A rational local energy for a well between two plateaus

(a) A particle on the line has H = −d²/dx² + V with V = tanh⁴x − 4 tanh³x + 20 tanh²x (ħ²/2m = 1). E₀ is its lowest energy. Bound E₀ by Barta's inequality, with a polynomial factor in the positive function, and by a trial state.
(b) As in (a), with V = tanh⁴x − 9 tanh³x + 20 tanh²x.

Bounds are rounded outwards (lower ones down, upper ones up). Gaps and percentages come from the rounded numbers as printed.

(a) Put t = tanh x ∈ (−1, 1), so that t′ = 1 − t² and V = t⁴ − 4t³ + 20t², which tends to 25 on the left and 17 on the right.

If ψ > 0 and U = Hψ/ψ, the energy of any gψ is ∫ψ²(g′² + Ug²), so E₀ ≥ inf U.

Take ψ = φ = e^(x/12) (sech x)^(11/3). Then
  ψ′/φ = 1/12 − 11t/3
  ψ″/φ = 154t²/9 − 11t/18 − 527/144
  U = t⁴ − 4t³ + 26t²/9 + 11t/18 + 527/144
  U − 181/50 = t⁴ − 4t³ + 26t²/9 + 11t/18 + 143/3600 = (t + 1/10)²[(1 − t)(16/5 − t) + 991/2900] + (1156/6525)(t − 53/340)² ≥ 0
so E₀ ≥ 181/50 = 3.62.

Take ψ = (1 − 9t/20)φ with φ = e^(11x/20) (sech x)^(19/5). Then
  ψ′/φ = 54t²/25 − 1619t/400 + 1/10
  ψ″/φ = −1566t³/125 + 2577t²/125 + 13711t/8000 − 1597/400
  U = (−9t⁵/20 + 14t⁴/5 − 59t³/125 − 77t²/125 − 13711t/8000 + 1597/400)/(1 − 9t/20)
  (20 − 9t)(U − 79/20) = −9t⁵ + 56t⁴ − 236t³/25 − 308t²/25 + 509t/400 + 17/20 = (t − 2/5)²[(t + 3/10)²(231/5 − 9t) + 8(t + 413/1600)² + 4151/320000] + (693t/10000 + 1217/12500) ≥ 0
so E₀ ≥ 79/20 = 3.95.

Upper bound. The mean energy of any trial state is at least E₀. Take ψ = φ = e^(x/8) sech⁴x, so that ψ′/φ = 1/8 − 4t. Averaging over the normalized φ², (n + 8)⟨tⁿ⁺¹⟩ = n⟨tⁿ⁻¹⟩ + (1/4)⟨tⁿ⟩, so ⟨t⟩ = 1/32, ⟨t²⟩ = 43/384, ⟨t³⟩ = 139/15360 and ⟨t⁴⟩ = 1889/61440. Then
  kinetic = ⟨16t² − t + 1/64⟩ = 43/24 − 1/32 + 1/64 = 341/192
  potential = ⟨t⁴ − 4t³ + 20t²⟩ = 1889/61440 − 139/3840 + 215/96 = 9151/4096
and E₀ ≤ 341/192 + 9151/4096 = 49277/12288 < 4.01018.

A more flexible state does better. Take ψ = (1 − 2t/5)φ with φ = e^(x/2) (sech x)^(39/10), so that ψ′/φ = 49t²/25 − 41t/10 + 1/10. Averaging over the normalized φ², (n + 39/5)⟨tⁿ⁺¹⟩ = n⟨tⁿ⁻¹⟩ + ⟨tⁿ⟩, so ⟨t⟩ = 5/39, ⟨t²⟩ = 5/39, ⟨t³⟩ = 25/637, ⟨t⁴⟩ = 25/637, ⟨t⁵⟩ = 625/37583 and ⟨t⁶⟩ = 625/37583. Then
  norm = ⟨4t²/25 − 4t/5 + 1⟩ = 4/195 − 4/39 + 1 = 179/195
  kinetic = ⟨2401t⁴/625 − 2009t³/125 + 8601t²/500 − 41t/50 + 1/100⟩ = 49/325 − 41/65 + 2867/1300 − 41/390 + 1/100 = 3179/1950
  potential = ⟨4t⁶/25 − 36t⁵/25 + 37t⁴/5 − 20t³ + 20t²⟩ = 100/37583 − 900/37583 + 185/637 − 500/637 + 100/39 = 17765/8673
and E₀ ≤ (3179/1950 + 17765/8673)/(179/195) < 4.00738.

So 3.95000 ≤ E₀ ≤ 4.00738, a gap of 1.4% of the zero-point energy. Numerically (uncertified) E₀ ≈ 4.007151. On the same scale the lower bounds 3.62000 and 3.95000 miss it by 9.7% and 1.4%, and the upper bounds 4.01018 and 4.00738 by 0.076% and 0.0057%.

(b) Put t = tanh x ∈ (−1, 1), so that t′ = 1 − t² and V = t⁴ − 9t³ + 20t², which tends to 30 on the left and 12 on the right.

Take ψ = φ = sech³x. Then
  ψ′/φ = −3t
  ψ″/φ = 12t² − 3
  U = t⁴ − 9t³ + 8t² + 3
  U − 3 = t⁴ − 9t³ + 8t² = t²(1 − t)(8 − t) ≥ 0
so E₀ ≥ 3.

Take ψ = (1 − 7t/10)φ with φ = e^(9x/10) (sech x)^(33/10). Then
  ψ′/φ = 301t²/100 − 393t/100 + 1/5
  ψ″/φ = −15953t³/1000 + 2451t²/125 + 1823t/1000 − 15/4
  U = (−7t⁵/10 + 73t⁴/10 − 7047t³/1000 + 49t²/125 − 1823t/1000 + 15/4)/(1 − 7t/10)
  (10 − 7t)(U − 91/25) = −7t⁵ + 73t⁴ − 7047t³/100 + 98t²/25 + 29t/4 + 11/10 = (t − 7/10)²[(t + 1/5)²(9957/220 − 7t) + (4563/220)(t + 17/195)²] + (t − 1/4)² + (3659/50000 − t/2500) ≥ 0
so E₀ ≥ 91/25 = 3.64.

Upper bound. Take ψ = φ = e^(x/3) sech⁴x, so that ψ′/φ = 1/3 − 4t. Averaging over the normalized φ², (n + 8)⟨tⁿ⁺¹⟩ = n⟨tⁿ⁻¹⟩ + (2/3)⟨tⁿ⟩, so ⟨t⟩ = 1/12, ⟨t²⟩ = 19/162, ⟨t³⟩ = 119/4860 and ⟨t⁴⟩ = 122/3645. Then
  kinetic = ⟨16t² − 8t/3 + 1/9⟩ = 152/81 − 2/9 + 1/9 = 143/81
  potential = ⟨t⁴ − 9t³ + 20t²⟩ = 122/3645 − 119/540 + 190/81 = 6295/2916
and E₀ ≤ 143/81 + 6295/2916 = 11443/2916 < 3.925.

A more flexible state does better. Take ψ = (1 − 3t/4)φ with φ = e^x·(sech x)^(7/2), so that ψ′/φ = 27t²/8 − 17t/4 + 1/4. Averaging over the normalized φ², (n + 7)⟨tⁿ⁺¹⟩ = n⟨tⁿ⁻¹⟩ + 2⟨tⁿ⟩, so ⟨t⟩ = 2/7, ⟨t²⟩ = 11/56, ⟨t³⟩ = 3/28, ⟨t⁴⟩ = 9/112, ⟨t⁵⟩ = 3/56 and ⟨t⁶⟩ = 19/448. Then
  norm = ⟨9t²/16 − 3t/2 + 1⟩ = 99/896 − 3/7 + 1 = 611/896
  kinetic = ⟨729t⁴/64 − 459t³/16 + 79t²/4 − 17t/8 + 1/16⟩ = 6561/7168 − 1377/448 + 869/224 − 17/28 + 1/16 = 8433/7168
  potential = ⟨9t⁶/16 − 105t⁵/16 + 103t⁴/4 − 39t³ + 20t²⟩ = 171/7168 − 45/128 + 927/448 − 117/28 + 55/14 = 10691/7168
and E₀ ≤ (8433/7168 + 10691/7168)/(611/896) = 4781/1222 < 3.913.

So 3.640 ≤ E₀ ≤ 3.913, a gap of 7.0% of the zero-point energy. Numerically (uncertified) E₀ ≈ 3.9071. On the same scale the lower bounds 3.000 and 3.640 miss it by 23% and 6.8%, and the upper bounds 3.925 and 3.913 by 0.46% and 0.15%.